Forces and potentials from energy bounds for ¹A₁, ³B₂ and ¹B₂ in B₃¹³⁺ (isosceles triangle with apex angle 90°, R = 0.6 bohr)

Two electrons move in the continuum around fixed nuclei: B(1) and B(3) are each a distance R from B(2), at an angle of 90°, where R = 0.6. In atomic units Ĥ = h₁ + h₂ + 1/r₁₂, with h = −∇²/2 − 5/r_B(1) − 5/r_B(2) − 5/r_B(3). Energies omit the nuclear repulsion, 2·25/0.6 + 25/0.8485 ≈ 112.80. The point group is C2v, with B(1) at (0, 0.42, −0.14), B(2) at (0, 0, 0.28) and B(3) at (0, −0.42, −0.14). In each of the sectors ¹A₁ (totally symmetric), ³B₂ (transforming like y) and ¹B₂, the levels are E₀ ≤ E₁ ≤ …, with each multiplet counted once. What does an enclosure of E₀ prove about the exact state?

Bounds are rounded outwards (lower ones and ρ down, upper ones up), and the factor 2λ + 2c − s is rounded up. Relative widths come from the printed numbers.

Certified lower bounds on the levels of h include −31.155 (1a₁), −25.662 (1b₂), −23.615 (2a₁) and −13.022 (2b₂). Their sums bound the levels of Ĥ, as the repulsion is positive. Bazley's projection, 1/r₁₂ ≥ (Q r₁₂ Q)⁻¹ with Q spanned by the pairs of 39 orbitals, restores part of it:

sector | some low configurations without repulsion | Bazley's E₀ ≥ | Bazley's E₁ ≥
¹A₁ | (1a₁)² −62.310, 1a₁ 2a₁ −54.770, (1b₂)² −51.324 | −59.961 | −52.298
³B₂ | 1a₁ 1b₂ −56.817, 1b₂ 2a₁ −49.277, 1a₁ 2b₂ −44.177 | −55.327 | −47.875
¹B₂ | 1a₁ 1b₂ −56.817, 1b₂ 2a₁ −49.277, 1a₁ 2b₂ −44.177 | −54.529 | −46.978

A normalized ψ of K correlated Gaussians has λ = ⟨Ĥ⟩ and r = (Ĥ − λ)ψ. Even with half its kinetic energy, h is certified to stay above −45. So with T the electrons' kinetic energy and any s > 0, Ĥ + c ≥ (T + s)/2 for c = 90 + s/2. Given ρ ≤ E₁ and μ ≥ ⟨r|(Ĥ + c)⁻¹|r⟩, the weighted Temple inequality bounds λ − E₀ by ε = μ(ρ + c)/(ρ − λ). Where Bazley's bound on E₀ is closer, ε is the distance to that. The part χ of ψ orthogonal to the exact state lies above ρ and has ⟨χ|Ĥ − E₀|χ⟩ ≤ ε, so ‖χ‖² ≤ b = ε/(ρ − λ) and ⟨χ|T|χ⟩ ≤ τ = 2ε + (2λ + 2c − s)b. By hydrogen's inequality ⟨χ|1/r|χ⟩ ≤ ‖χ‖‖∇χ‖, its 1/r₁₂ is at most √(bτ), and its Σ1/r over both electrons twice that. For an operator A ≥ 0, √⟨A⟩ obeys the triangle inequality, so the exact mean lies between the two values (√⟨ψ|A|ψ⟩ ± √⟨χ|A|χ⟩)², once the larger is divided by 1 − b. Each step is rounded outwards, with μ covering the rounding of λ, and each ± has one more unit in its last digit for the rounding of the root before it.

¹A₁ has ρ = −52.3, s = 20 and c = 100. Some smaller bases give:

K | λ | μ | ε | b | τ | √(T in ψ) ± √τ | exact T
32 | −59.798 | 0.0173 | 0.111 | 0.0149 | 1.13 | 4.68 ± 1.08 | [12, 34]
64 | −59.8049 | 0.00190 | 0.0121 | 0.00162 | 0.123 | 4.677 ± 0.352 | [18.7, 25.4]
128 | −59.80558 | 0.000204 | 0.00130 | 0.000174 | 0.0132 | 4.677 ± 0.116 | [20.8, 23.0]

At K = 256 (87 s), λ = −59.805648 and μ = 2.35×10⁻⁵. Rounding up, ε = 0.000150, b = 0.000150/7.505648 = 2.00×10⁻⁵, τ = 2·0.000150 + 60.39·2.00×10⁻⁵ = 0.00151 and √(bτ) = 0.000174.

A | mean in ψ | its root ± √(bound in χ) | exact mean | relative width
T | 21.87217 | 4.6768 ± 0.0390 | [21.50, 22.24] | 3.4%
1/r₁₂ | 2.34828 | 1.5324 ± 0.0133 | [2.307, 2.390] | 3.5%
Σ1/r_B(1) | 4.77708 | 2.1857 ± 0.0188 | [4.69, 4.86] | 3.6%
Σ1/r_B(2) | 7.25106 | 2.6928 ± 0.0188 | [7.15, 7.36] | 2.9%

³B₂ has ρ = −47.88, s = 20 and c = 100. Some smaller bases give:

K | λ | μ | ε | b | τ | √(T in ψ) ± √τ | exact T
32 | −55.2593 | 0.0119 | 0.0677 | 0.00918 | 0.774 | 5.242 ± 0.881 | [19, 38]
64 | −55.26376 | 0.00112 | 0.00791 | 0.00108 | 0.0909 | 5.242 ± 0.303 | [24.3, 30.8]
128 | −55.264152 | 0.000127 | 0.000897 | 0.000122 | 0.0103 | 5.242 ± 0.103 | [26.4, 28.6]

At K = 256 (87 s), λ = −55.264194 and μ = 1.50×10⁻⁵. Rounding up, ε = 0.000106, b = 0.000106/7.384194 = 1.44×10⁻⁵, τ = 2·0.000106 + 69.48·1.44×10⁻⁵ = 0.00122 and √(bτ) = 0.000133.

A | mean in ψ | its root ± √(bound in χ) | exact mean | relative width
T | 27.48069 | 5.2422 ± 0.0351 | [27.11, 27.86] | 2.7%
1/r₁₂ | 1.48753 | 1.2196 ± 0.0117 | [1.459, 1.517] | 3.9%
Σ1/r_B(1) | 5.68833 | 2.3850 ± 0.0165 | [5.60, 5.77] | 3.0%
Σ1/r_B(2) | 5.46983 | 2.3388 ± 0.0165 | [5.39, 5.55] | 2.9%

¹B₂ has ρ = −46.98, s = 20 and c = 100. Some smaller bases give:

K | λ | μ | ε | b | τ | √(T in ψ) ± √τ | exact T
32 | −54.3492 | 0.0137 | 0.0986 | 0.0134 | 1.16 | 5.25 ± 1.09 | [17, 41]
64 | −54.3544 | 0.00154 | 0.0111 | 0.00151 | 0.130 | 5.246 ± 0.362 | [23.8, 31.5]
128 | −54.35496 | 0.000180 | 0.00130 | 0.000177 | 0.0153 | 5.246 ± 0.125 | [26.2, 28.9]

At K = 256 (78 s), λ = −54.355024 and μ = 2.87×10⁻⁵. Rounding up, ε = 0.000207, b = 0.000207/7.375024 = 2.81×10⁻⁵, τ = 2·0.000207 + 71.29·2.81×10⁻⁵ = 0.00242 and √(bτ) = 0.000261.

A | mean in ψ | its root ± √(bound in χ) | exact mean | relative width
T | 27.52461 | 5.2464 ± 0.0493 | [27.0, 28.1] | 4.0%
1/r₁₂ | 2.28492 | 1.5116 ± 0.0163 | [2.235, 2.335] | 4.4%
Σ1/r_B(1) | 5.45674 | 2.3360 ± 0.0230 | [5.34, 5.57] | 4.2%
Σ1/r_B(2) | 5.91943 | 2.4330 ± 0.0230 | [5.80, 6.04] | 4.1%

The total energy E is E₀ ∈ [λ − ε, λ] plus the centres' own [112.7961, 112.7962]. The virial theorem gives the force on a uniform stretch, −R dE/dR = E + ⟨T⟩:

state | E | E + ⟨T⟩ | dE/dR | the frame tends to
¹A₁ | [52.9903, 52.9906] | [74.4903, 75.2306] | [−125.4, −124.1] | expand
³B₂ | [57.5318, 57.5321] | [84.6418, 85.3921] | [−142.4, −141.0] | expand
¹B₂ | [58.4408, 58.4412] | [85.4408, 86.5412] | [−144.3, −142.4] | expand

The exact means are ordered (with overlapping ones in braces) as follows.
T: ¹A₁ < {¹B₂, ³B₂}
1/r₁₂: ³B₂ < {¹B₂, ¹A₁}
Σ1/r_B(1): ¹A₁ < ¹B₂ < ³B₂
Σ1/r_B(2): ³B₂ < ¹B₂ < ¹A₁